Is there a bond in the 2pπ state of OH⁸⁺?

An electron in ℝ³ has H = −½Δ − 8/r_A − 1/r_B in atomic units, with A and B fixed R apart. In ξ = (r_A+r_B)/R and η = (r_B−r_A)/R, the level that becomes 2p in the united atom, 2pπ, has axial angular momentum m = 1, no node in ξ and no node in η. With its energy E(R), does W = E + 8/R have a well, or dip under its limit at infinite R?

Bounds are rounded outwards (lower ones down, upper ones up), with R²E rounded down and distances after "good to" up. The percentage and the limit on t come from the printed numbers, and are rounded down.

At large R, 2pπ becomes A's n = 2 parabolic state with n₁ = 0, n₂ = 0, at −8. There W ≈ −8 + 7/R + 3/(32R³) (uncertified), which repels at long range through the charges 1 and 7 of the fragments.

With E = −2p²/R², 2r_Ar_B(H−E) is the sum of X = −∂(ξ²−1)∂ + 1/(ξ²−1) + p²(ξ²−1) − 9Rξ on ξ > 1 and Y = −∂(1−η²)∂ + 1/(1−η²) + p²(1−η²) − 7Rη on |η| < 1. X's lowest eigenvalue α and Y's lowest β grow with p and cancel at the level, so 2pπ lies above a trial energy exactly when α + β > 0 there. On Laguerre and Legendre series, X and Y are diagonal plus a sum of squares. Dropping the squares beyond a cut gives exact floors under α and β, and zeroing the coefficients beyond it gives ceilings. At R = 8.26, cuts at N Laguerre and L Legendre terms give:
N | L | W ≥ | W ≤ | above −8?
2 | 4 | −24.052 | −3.867 | undecided
2 | 6 | −17.987 | −5.579 | undecided
2 | 8 | −11.801 | −6.618 | undecided
2 | 10 | −8.013 | −7.038 | undecided
2 | 12 | −7.237 | −7.138 | yes
2 | 14 | −7.159 | −7.151 | yes

By the virial theorem the product RE falls as R grows, with slope −⟨−½Δ⟩. So a floor under E at R keeps W ≥ −8 inwards as far as (RE + 8)/(−8). From R = 10:
E(10) ≥ −8.1, so RW ≥ 10×(−8.1) + 8 = −73, good to 9.13.
E(9.13) ≥ −8.11, so RW ≥ 9.13×(−8.11) + 8 = −66.0443, good to 8.26.
E(8.26) ≥ −8.13, so RW ≥ 8.26×(−8.13) + 8 = −59.1538, good to 7.4.
E(7.4) ≥ −8.14, so RW ≥ 7.4×(−8.14) + 8 = −52.236, good to 6.53.
E(6.53) ≥ −8.16, so RW ≥ 6.53×(−8.16) + 8 = −45.2848, good to 5.67.
E(5.67) ≥ −8.18, so RW ≥ 5.67×(−8.18) + 8 = −38.3806, good to 4.8.
E(4.8) ≥ −8.21, so RW ≥ 4.8×(−8.21) + 8 = −31.408, good to 3.93.
E(3.93) ≥ −8.26, so RW ≥ 3.93×(−8.26) + 8 = −24.4618, good to 3.06.
E(3.06) ≥ −8.33, so RW ≥ 3.06×(−8.33) + 8 = −17.4898, good to 2.19.
E(2.19) ≥ −8.45, so RW ≥ 2.19×(−8.45) + 8 = −10.5055, good to 1.32.
E(1.32) ≥ −8.73, so RW ≥ 1.32×(−8.73) + 8 = −3.5236, good to 0.45.
E(0.45) ≥ −9.55, so RW ≥ 0.45×(−9.55) + 8 = 3.7025, which isn't negative.
These 12 steps (90 ms) prove W ≥ −8 for all R ≤ 10. They exclude neither a well above −8 nor one beyond 10. The 7/R alone would allow steps of 7/8 ≈ 0.875; the first is 0.87, and the shortest but the last 0.86.

As the lowest level of its symmetry, 2pπ also has a concave R²E, since in lengths scaled by R it is the minimum of expectation values that are linear in R. So its chords are floors, and 5 of them (with coefficients shown rounded) do the same work:
0 to 0.5: R²E from 0 to −2.37, so W ≥ 3.26/R ≥ 6.5200
0.5 to 1: R²E from −2.37 to −8.92, so W ≥ 4.18/R² − 5.1/R ≥ −0.9200
1 to 2: R²E from −8.92 to −33.96, so W ≥ 16.12/R² − 17.04/R ≥ −4.5032
2 to 5: R²E from −33.96 to −204.99, so W ≥ 80.06/R² − 49.01/R ≥ −7.5006
5 to 10: R²E from −204.99 to −810, so W ≥ 400.02/R² − 113.002/R ≥ −7.9806

At R = 8.26, E ≤ −8.1209 lies at least 0.12 under −8, which is at least 12.3% of the repulsion 8/8.26. Multiplying both charges by t and dividing R by t multiplies E by t² and the repulsion by t³, so 2pπ would dip under its limit for t < 0.123.